Bound states of a waveguide junction with four leads

· ← A · · · ·
· · B C · · ·
· D E F · G ·
H I · J K L M
· N O P · · ↓
· ↓ · Q R · ·
· · · · ↓ · ·

The lettered columns are 2, 2, 2, 3, 2, 3 and 3 wide, and the rows, from the top, 2, 2, 2, 3, 2 and 2 high. Each arrow continues its row or column to infinity. With hard walls, bound the eigenvalues λₙ of −∇² below the continuum.

Bounds are rounded outwards (lower ones down, upper ones up). Gaps and binding energies come from the printed numbers.

The leads are 2 and 3 wide, so the continuum's edge is π²/9 = 1.096623. Hersch's method gives each shared border its own number p, and adds p∫ψ² over that border to the energy on one side and −p∫ψ² on the other, which changes nothing in total. Each piece then separates into intervals with these Robin coefficients at their ends (∞ at walls), and λ₁ is at least the lowest piece's level. The table gives each interval's two coefficients and its ground state, with rounded constants and coordinates measured within the piece, and adds up the exact levels, each rounded down.

piece | x ends: ground state | y ends: ground state | level ≥
A | (1.35, ∞): sin(1.21(2−x)) | (−0.9, ∞): sinh(0.839(2−y)) | 1.454 − 0.705 = 0.749
B | (∞, 0): sin(πx/4) | (−0.3, 0.9): sin(0.146(2−y) + 0.16) | 0.616 + 0.021 = 0.637
C | (0, ∞): cos(πx/6) | (−0.2, ∞): sin(0.632(2−y)) | 0.274 + 0.399 = 0.673
D | (∞, −0.8): sinh(0.713x) | (0.7, ∞): sin(1.07(2−y)) | −0.508 + 1.153 = 0.645
E | (0.8, −0.5): sinh(0.458x + 0.65) | (∞, 0.3): sin(0.940y) | −0.211 + 0.883 = 0.672
F | (0.5, ∞): sin(0.725(3−x)) | (0, 0.2): cos(0.297y) | 0.525 + 0.087 = 0.612
G | (∞, ∞): sin(πx/3) | (−0.7, ∞): sinh(0.570(2−y)) | 1.096 − 0.326 = 0.770
H | (∞, −0.7): sinh(0.570x) | (∞, ∞): sin(πy/3) | −0.326 + 1.096 = 0.770
I | (0.7, ∞): sin(1.07(2−x)) | (0.1, −0.7): cosh(0.715y + 0.14) | 1.153 − 0.511 = 0.642
J | (∞, 0.6): sin(0.749x) | (0.3, 0): cos(0.276(3−y)) | 0.560 + 0.076 = 0.636
K | (−0.6, 0.1): cosh(0.665(2−x) + 0.15) | (∞, ∞): sin(πy/3) | −0.443 + 1.096 = 0.653
L | (−0.1, 0.3): sin(0.175(3−x) + 0.53) | (∞, 0.7): sin(0.770y) | 0.030 + 0.592 = 0.622
M | (−0.3, ∞): sin(0.181(3−x)) | (0.67, ∞): sin(0.764(3−y)) | 0.032 + 0.583 = 0.615
N | (∞, −0.2): sin(0.632x) | (1.35, −0.1): sin(0.508y + 0.36) | 0.399 + 0.258 = 0.657
O | (0.2, −1.3): cosh(1.31x + 0.15) | (∞, ∞): sin(πy/2) | −1.717 + 2.467 = 0.750
P | (1.3, ∞): sin(0.854(3−x)) | (0.5, −0.3): sinh(0.210y + 0.45) | 0.728 − 0.045 = 0.683
Q | (∞, 0.9): sin(0.804x) | (∞, −0.5): y | 0.646
R | (−0.9, ∞): sinh(0.839(2−x)) | (1.35, ∞): sin(1.21(2−y)) | −0.705 + 1.454 = 0.749

The leads at A, N and R, with p = −1.35, have π²/4 − 1.35² ≥ 0.644 and the lead at M, with p = −0.67, has π²/9 − 0.67² ≥ 0.647. So λ₁ ≥ 0.612.

Cutting off a lead 1.5 widths down with a Robin wall of coefficient κ leaves a tail that costs at least its threshold minus κ². So λₙ is at least the smaller of that and the cut region's n-th level, which finite elements bound by Lehmann–Goerisch. The same functions, with tails that decay at the rate κ, give upper bounds. Binding is the edge minus the upper bound.

n | widest lead's κ | lower | upper | binding/edge | gap/binding
1 | 0.5805 | 0.759480 | 0.759522 | 30.7% | 0.012%
2 | 0.476 | 0.869909 | 0.869968 | 20.7% | 0.026%
3 | 0.3599 | 0.966989 | 0.967020 | 11.8% | 0.024%

Neumann cuts at the arrows' tails (Robin ones in narrower leads) leave level 4 at or above 1.169, so exactly three levels lie below the edge. The maps give the trial probabilities in percent (uncertified), with the sign of ψ, or ± where both signs matter.

n = 1, with under 1% in the leads:
 ·  · <1  ·  ·  ·  ·
 ·  ·  6 12  ·  ·  ·
 · <1  7 29  · <1  ·
<1 <1  · 30  6  4  1
 · <1 <1  4  ·  ·  ·
 ·  ·  ·  1 <1  ·  ·

n = 2, with 4% in the leads:
  ·   ·  <1   ·   ·   ·   ·
  ·   ·  −3  −5   ·   ·   ·
  ·  <1  −3  −6   ·  +6   ·
 <1  <1   ·  ±1  +6 +47 +19
  ·  <1  <1  <1   ·   ·   ·
  ·   ·   ·  <1  <1   ·   ·

n = 3, with 3% in the leads:
  ·   ·  <1   ·   ·   ·   ·
  ·   ·  −6  −9   ·   ·   ·
  ·  <1  −5  −7   ·  −1   ·
 <1  <1   · +28  +4  −6  −7
  ·  <1  +1 +19   ·   ·   ·
  ·   ·   ·  +4  <1   ·   ·